Binary alloy on the close-packed bilayer, with V₁, V₁′, V₂ and V₃′

The infinite close-packed bilayer consists of the integer points (x, y, z) with z = 0 or 1 and x − y ≡ z mod 3, with metric R² = x² + xy + y² + 2z². Each site has an occupation n = 0 or 1, and H = Σ V nᵢnⱼ, counting each pair once, with couplings labelled by symmetry class. A solute atom has n = 1, and a host atom n = 0.

class | R² | example | pairs per site
1 | 3 | (0,0,0) to (1,1,0), Δz = 0 | 3
1′ | 3 | (0,0,0) to (1,0,1), Δz = ±1 | 3/2
2 | 6 | (0,0,0) to (0,2,1) | 3/2
3′ | 9 | (0,0,0) to (2,1,1), Δz = ±1 | 3

Bound the least energy per site E₀ at each concentration θ from 0 to 1/2, for (V₁, V₁′, V₂, V₃′) = (10, 5, 5, 1), (20, 19, 10, −1), (5, −1, −1, 1), (10, 11, 2, 4), (6, 2, 3, −2) and (6, 3, 2, 1).

With spatial averages θ = ⟨n⟩ and P = ⟨nᵢnⱼ⟩, the energy per site is E = 3V₁P₁ + (3/2)V₁′P₁′ + (3/2)V₂P₂ + 3V₃′P₃′. An inequality that holds in every state of a small cluster can be averaged over all the cluster's symmetry images. That makes it a linear constraint on these moments in any configuration, periodic or not. Below, a, b, c, … are the values on a cluster's sites, in order, and brackets give the classes of their pairs. Coexisting domains of two structures attain the chord between their points (θ, E). Kanamori's method proves a chord to be E₀ by writing E minus the chord as a sum of nonnegative terms.

For (10, 5, 5, 1), E = 30P₁ + (15/2)P₁′ + (15/2)P₂ + 3P₃′. A search of periodic cells suggests these structures, with moments (θ, P₁, P₁′, P₂, P₃′):
I: the pure host; (0, 0, 0, 0, 0); E = 0
II: solute atoms only where 3x + z ≡ 1 mod 9 (6-site cell); (1/6, 0, 0, 0, 0); E = 0
III: solute atoms only where x + y + 4z ≡ 0, 3 mod 8 (16-site cell); (1/4, 0, 1/12, 0, 1/24); E = 3/4
IV: solute atoms only where x ≡ 0 mod 3 (6-site cell); (1/3, 0, 1/9, 1/9, 1/9); E = 2
V: solute atoms only where x + y + 4z ≡ 0, 2, 5 mod 8 (16-site cell); (3/8, 1/24, 1/6, 1/12, 1/8); E = 7/2
VI: solute atoms only where x + y + z ≡ 0 mod 2 (4-site cell); (1/2, 1/6, 1/3, 0, 1/3); E = 17/2

Chord I–II is exact, as E = 30P₁ + (15/2)P₁′ + (15/2)P₂ + 3P₃′ ≥ 0.
On the 6-site cluster a (0,0,0), b (1,1,0), c (−1,2,0), d (1,0,1), e (2,1,1), f (0,2,1) [ab, ac, bc, de, df, ef in class 1; ad, bd, be, bf, cf in 1′; af, cd in 2; ae, ce in 3′], the integer N = a+b+c+d+e+f has ⟨N⟩ = 6θ and ⟨N²⟩ = 6θ + 12P₁ + 10P₁′ + 4P₂ + 4P₃′, so (N−1)(N−2) ≥ 0 gives L₁ = 1 − 6θ + 6P₁ + 5P₁′ + 2P₂ + 2P₃′ ≥ 0.
Chord II–III is exact, as E − (9θ − 3/2) = (3/2)L₁ + 21P₁ + (9/2)P₂ ≥ 0.
On the regular tetrahedron a (2,−1,0), b (0,0,0), c (1,1,0), d (1,0,1) [ab, ac, bc in 1; ad, bd, cd in 1′], N = a+b+c−d has ⟨N⟩ = 2θ and ⟨N²⟩ = 4θ + 6P₁ − 6P₁′, so N(N−1) ≥ 0 gives L₂ = θ + 3P₁ − 3P₁′ ≥ 0.
On the regular octahedron a (0,0,0), b (1,1,0), c (−1,2,0), d (1,0,1), e (−1,1,1), f (0,2,1) [ab, ac, bc, de, df, ef in 1; ad, ae, bd, bf, ce, cf in 1′; af, be, cd in 2], N = a+b+c+d+e+f has ⟨N⟩ = 6θ and ⟨N²⟩ = 6θ + 12P₁ + 12P₁′ + 6P₂, so (N−1)(N−2) ≥ 0 gives L₃ = 1 − 6θ + 6P₁ + 6P₁′ + 3P₂ ≥ 0.
Chord III–IV is exact, as E − (15θ − 3) = (3/2)L₁ + 3L₂ + (3/2)L₃ + 3P₁ ≥ 0.
On (0,0,0), (1,1,0), (−1,2,0) [all pairs in class 1], (a+b+c−1)(a+b+c−2) ≥ 0 gives L₄ = 1 − 3θ + 3P₁ ≥ 0.
On the tetrahedron a (0,0,0), b (1,0,1), c (2,1,1), d (0,2,1) [bc, bd, cd in 1; ab in 1′; ad in 2; ac in 3′], N = a+b+c+d has ⟨N⟩ = 4θ and ⟨N²⟩ = 4θ + 6P₁ + 2P₁′ + 2P₂ + 2P₃′, so (N−1)(N−2) ≥ 0 gives L₅ = 1 − 4θ + 3P₁ + P₁′ + P₂ + P₃′ ≥ 0.
On the sites of L₃, N = a+b+c+d+e+f has ⟨N⟩ = 6θ and ⟨N²⟩ = 6θ + 12P₁ + 12P₁′ + 6P₂, so (N−2)(N−3) ≥ 0 gives L₆ = 1 − 4θ + 2P₁ + 2P₁′ + P₂ ≥ 0.
Chord IV–V is exact, as E − (36θ − 10) = (3/2)L₂ + (5/2)L₄ + 3L₅ + (9/2)L₆ ≥ 0.
On the rectangle a (2,−1,0), b (0,0,0), c (2,1,1), d (0,2,1) [ab, cd in 1; ac, bd in 2; ad, bc in 3′], N = a+b+c+d has ⟨N⟩ = 4θ and ⟨N²⟩ = 4θ + 4P₁ + 4P₂ + 4P₃′, so (N−1)(N−2) ≥ 0 gives L₇ = 1 − 4θ + 2P₁ + 2P₂ + 2P₃′ ≥ 0.
Chord V–VI is exact, as E − (40θ − 23/2) = (1/2)L₂ + (11/2)L₄ + (9/2)L₆ + (3/2)L₇ ≥ 0.

The formation energies E − 48θ are −8 (II), −45/4 (III), −14 (IV), −29/2 (V) and −31/2 (VI). A linear program at fixed θ also bounds E₀, starting from the range that the one-site moment leaves each term alone (Fréchet's inequalities). The table gives its bound at the θ of II, III, IV, V and VI as larger clusters are admitted, and the worst gap there, relative to the 7/2 by which VI beats a random arrangement with the same θ, which has E = 12.

θ | 1/6 | 1/4 | 1/3 | 3/8 | 1/2 | gap
each term alone (Fréchet) | 0 | 0 | 0 | 0 | 0 | 243%
plus L on ≤ 3 sites | 0 | 0 | 0 | 5/4 | 5 | 100%
plus L on ≤ 4 sites | 0 | 0 | 1 | 19/8 | 13/2 | 57%
plus L on ≤ 6 sites | 0 | 3/4 | 2 | 7/2 | 17/2 | 0

For (20, 19, 10, −1), E = 60P₁ + (57/2)P₁′ + 15P₂ − 3P₃′. The candidates are:
I: θ = 0, E = 0
VII: solute atoms only where 4x − y ≡ 0, 7 mod 18 (12-site cell); (1/6, 0, 0, 0, 1/12); E = −1/4
IV: θ = 1/3, E = 9/2
VI: θ = 1/2, E = 37/2

On the tetrahedron a (0,0,0), b (1,1,0), c (−1,2,0), d (0,−1,1) [ab, ac, bc in 1; ad in 1′; bd, cd in 3′], N = a+b+c−d has ⟨N⟩ = 2θ and ⟨N²⟩ = 4θ + 6P₁ − 2P₁′ − 4P₃′, so N(N−1) ≥ 0 gives L₈ = θ + 3P₁ − P₁′ − 2P₃′ ≥ 0.
Chord I–VII is exact, as E + (3/2)θ = (3/2)L₈ + (111/2)P₁ + 30P₁′ + 15P₂ ≥ 0.
Chord VII–IV is exact, as E − ((57/2)θ − 5) = 5L₃ + (3/2)L₈ + (51/2)P₁ ≥ 0.
Chord IV–VI is exact, as E − (84θ − 47/2) = (17/2)L₄ + 15L₆ + (3/2)L₈ ≥ 0.
The formation energies E − (201/2)θ are −17 (VII), −29 (IV) and −127/4 (VI). At θ = 1/3 the linear program's bound, with Fréchet's inequalities always kept, drops from 9/2 to 23/6 without L₈. No other single L matters there.

For (5, −1, −1, 1), E = 15P₁ − (3/2)P₁′ − (3/2)P₂ + 3P₃′. The candidates are:
I: θ = 0, E = 0
VIII: solute atoms only at (0,0,0), (0,2,1), with periods (2,2,0), (−2,4,0) (8-site cell); (1/4, 0, 0, 1/4, 0); E = −3/8
IV: θ = 1/3, E = 0
IX: solute atoms only where x + y ≡ 0 mod 2 (4-site cell); (1/2, 1/6, 1/6, 1/2, 1/6); E = 2

On a (0,0,0), b (1,1,0), c (−1,2,0), d (1,0,1), e (0,2,1) [ab, ac, bc, de in 1; ad, bd, be, ce in 1′; ae, cd in 2], N = a+b+c−d−e has ⟨N⟩ = θ and ⟨N²⟩ = 5θ + 8P₁ − 8P₁′ − 4P₂, so N(N−1) ≥ 0 gives L₉ = θ + 2P₁ − 2P₁′ − P₂ ≥ 0.
Chord I–VIII is exact, as E + (3/2)θ = (3/2)L₉ + 12P₁ + (3/2)P₁′ + 3P₃′ ≥ 0.
On the sites of L₈, N = a+b+c+d has ⟨N⟩ = 4θ and ⟨N²⟩ = 4θ + 6P₁ + 2P₁′ + 4P₃′, so (N−1)(N−2) ≥ 0 gives L₁₀ = 1 − 4θ + 3P₁ + P₁′ + 2P₃′ ≥ 0.
Chord VIII–IV is exact, as E − ((9/2)θ − 3/2) = (3/2)L₉ + (3/2)L₁₀ + (15/2)P₁ ≥ 0.
Chord IV–IX is exact, as E − (12θ − 4) = (5/2)L₄ + (3/2)L₉ + (3/2)L₁₀ ≥ 0.
The formation energies E − 15θ are −33/8 (VIII), −5 (IV) and −11/2 (IX). At θ = 1/2 the linear program's bound drops from 2 to 27/16 without L₄, 3/2 without L₉ and 3/2 without L₁₀. No other single L matters there.

For (10, 11, 2, 4), E = 30P₁ + (33/2)P₁′ + 3P₂ + 12P₃′. The candidates are:
I: θ = 0, E = 0
II: θ = 1/6, E = 0
VIII: θ = 1/4, E = 3/4
IV: θ = 1/3, E = 7/2
IX: θ = 1/2, E = 45/4

Chord I–II is exact, as E = 30P₁ + (33/2)P₁′ + 3P₂ + 12P₃′ ≥ 0.
Chord II–VIII is exact, as E − (9θ − 3/2) = (3/2)L₁ + 21P₁ + 9P₁′ + 9P₃′ ≥ 0.
On the sites of L₂, N = a+b+c+d has ⟨N⟩ = 4θ and ⟨N²⟩ = 4θ + 6P₁ + 6P₁′, so (N−1)(N−2) ≥ 0 gives L₁₁ = 1 − 4θ + 3P₁ + 3P₁′ ≥ 0.
Chord VIII–IV is exact, as E − (33θ − 15/2) = (3/2)L₁ + (9/2)L₁₀ + (3/2)L₁₁ + 3P₁ ≥ 0.
On a (2,−1,0), b (0,0,0), c (−2,1,0), d (1,1,0), e (−1,2,0), f (0,3,0), g (1,0,1), k (−1,1,1), l (0,2,1), add these lines, whose means follow the arrows:
  −2(a + c + f) − 3(b + d + e) − 4(g + k + l) → −27θ
  2(gk + gl + kl) + ab + ad + bc + bd + be + ce + de + df + ef → 15P₁
  ag + bg + bk + ck + dg + dl + ek + el + fl → 9P₁′
  bl + dk + eg → 3P₂
  ak + al + cg + cl + fg + fk → 6P₃′
Over 2⁹ states the least sum is −7, so L₁₂ = 7 − 27θ + 15P₁ + 9P₁′ + 3P₂ + 6P₃′ ≥ 0.
Chord IV–IX is exact, as E − ((93/2)θ − 12) = (1/2)L₄ + 3L₁₀ + (3/2)L₁₁ + L₁₂ ≥ 0.
The formation energies E − (123/2)θ are −41/4 (II), −117/8 (VIII), −17 (IV) and −39/2 (IX). At θ = 1/2 the linear program's bound drops from 45/4 to 179/16 without L₁₀ and 43/4 without L₁₂. No other single L matters there.

For (6, 2, 3, −2), E = 18P₁ + 3P₁′ + (9/2)P₂ − 6P₃′. The candidates are:
I: θ = 0, E = 0
VII: θ = 1/6, E = −1/2
X: solute atoms only at (0,0,0), (1,0,1), with periods (2,2,0), (−2,4,0) (8-site cell); (1/4, 0, 1/12, 0, 1/12); E = −1/4
IV: θ = 1/3, E = 1/6
VI: θ = 1/2, E = 2

Chord I–VII is exact, as E + 3θ = 3L₈ + 9P₁ + 6P₁′ + (9/2)P₂ ≥ 0.
Chord VII–X is exact, as E − (3θ − 1) = L₃ + 3L₈ + 3P₁ + (3/2)P₂ ≥ 0.
On a (1,−2,0), b (2,−1,0), c (0,0,0), d (3,0,0), e (1,1,0), f (−1,2,0), g (1,0,1), k (−1,1,1), l (0,2,1), add:
  −(c + e + f) → −3θ
  ab + ac + bc + bd + be + ce + cf + de + ef + gk + gl + kl → 12P₁
  fk + fl − bg → P₁′
  cl + ek + fg → 3P₂
  −(ak + bk + bl + dl) → −4P₃′
Over 2⁹ states the least sum is −1, so L₁₃ = 1 − 3θ + 12P₁ + P₁′ + 3P₂ − 4P₃′ ≥ 0.
Chord X–IV is exact, as E − (5θ − 3/2) = (1/2)L₃ + L₈ + L₁₃ ≥ 0.
On a (1,−2,0), b (2,−1,0), c (0,0,0), d (3,0,0), e (1,1,0), f (1,0,1), g (−1,1,1), k (0,2,1), add:
  −(c + e) → −2θ
  ab + ac + bc + bd + be + ce + de + fg + fk + gk → 10P₁
  −bf → −P₁′
  ck + eg → 2P₂
  −(ag + bg + bk + dk) → −4P₃′
Over 2⁸ states the least sum is −1, so L₁₄ = 1 − 2θ + 10P₁ − P₁′ + 2P₂ − 4P₃′ ≥ 0.
Chord IV–VI is exact, as E − (11θ − 7/2) = (5/2)L₆ + L₈ + L₁₄ ≥ 0.
The formation energies E − (39/2)θ are −15/4 (VII), −41/8 (X), −19/3 (IV) and −31/4 (VI). At θ = 1/2 the linear program's bound drops from 2 to 13/11 without L₆ and 9/5 without L₈. No other single L matters there.

For (6, 3, 2, 1), E = 18P₁ + (9/2)P₁′ + 3P₂ + 3P₃′. The candidates are:
I: θ = 0, E = 0
II: θ = 1/6, E = 0
III: θ = 1/4, E = 1/2
IV: θ = 1/3, E = 7/6
V: θ = 3/8, E = 17/8
XI: solute atoms only where 3x + z ≡ 0, 1, 6 mod 9 (6-site cell); (1/2, 1/6, 2/9, 2/9, 2/9); E = 16/3

Chord I–II is exact, as E = 18P₁ + (9/2)P₁′ + 3P₂ + 3P₃′ ≥ 0.
On a (0,0,0), b (1,1,0), c (−1,2,0), d (0,3,0), e (1,0,1), f (−1,1,1), g (2,1,1), k (0,2,1), add:
  −(b + c + d + e + g + k) → −6θ
  ac + bc + bd + cd + ef + eg + ek + gk → 8P₁
  be + bg + bk + ck + dk − af → 4P₁′
  ak + bf + ce + dg → 4P₂
  ag + cg + de + df → 4P₃′
Over 2⁸ states the least sum is −1, so L₁₅ = 1 − 6θ + 8P₁ + 4P₁′ + 4P₂ + 4P₃′ ≥ 0.
Chord II–III is exact, as E − (6θ − 1) = (1/2)L₁ + (1/2)L₁₅ + 11P₁ ≥ 0.
Chord III–IV is exact, as E − (8θ − 3/2) = (3/2)L₁ + L₂ + 6P₁ ≥ 0.
Chord IV–V is exact, as E − (23θ − 13/2) = (17/6)L₄ + 2L₅ + (1/2)L₆ + (1/6)L₁₂ ≥ 0.
On a (2,−1,0), b (0,0,0), c (−2,1,0), d (1,1,0), e (−1,2,0), f (0,3,0), g (0,−1,1), k (1,0,1), l (−1,1,1), m (2,1,1), o (0,2,1), p (−2,3,1), add:
  −4(a + c + f + g + m + p) − 7(b + d + e + k + l + o) → −66θ
  2(ab + ad + bc + bd + be + ce + de + df + ef + gk + gl + kl + km + ko + lo + lp + mo + op) → 36P₁
  ak + bg + bk + bl + cl + dk + dm + do + el + eo + ep + fo → 12P₁′
  2(bo + dl + ek) + ag + am + cg + cp + fm + fp → 12P₂
  al + ao + bm + bp + ck + co + dg + dp + eg + em + fk + fl → 12P₃′
Over 2¹² states the least sum is −19, so L₁₆ = 19 − 66θ + 36P₁ + 12P₁′ + 12P₂ + 12P₃′ ≥ 0.
On a cluster of 16 sites, optimized weights (not listed), checked on all 2¹⁶ states, give L₁₇ = 15 − 55θ + 29P₁ + 14P₁′ + 11P₂ + 10P₃′ ≥ 0.
Chord V–XI is not proved: E − ((77/3)θ − 677/90) = (277/90)L₄ + (1/6)L₆ + (11/90)L₁₂ + (1/45)L₁₆ + (1/5)L₁₇ ≥ 0 falls 1/45 short, at moments (13/30, 1/10, 1/5, 2/15, 1/6) for which no structure was found.
The formation energies E − (57/2)θ are −19/4 (II), −53/8 (III), −25/3 (IV), −137/16 (V) and −107/12 (XI).

The searches whose results were kept took 2 s.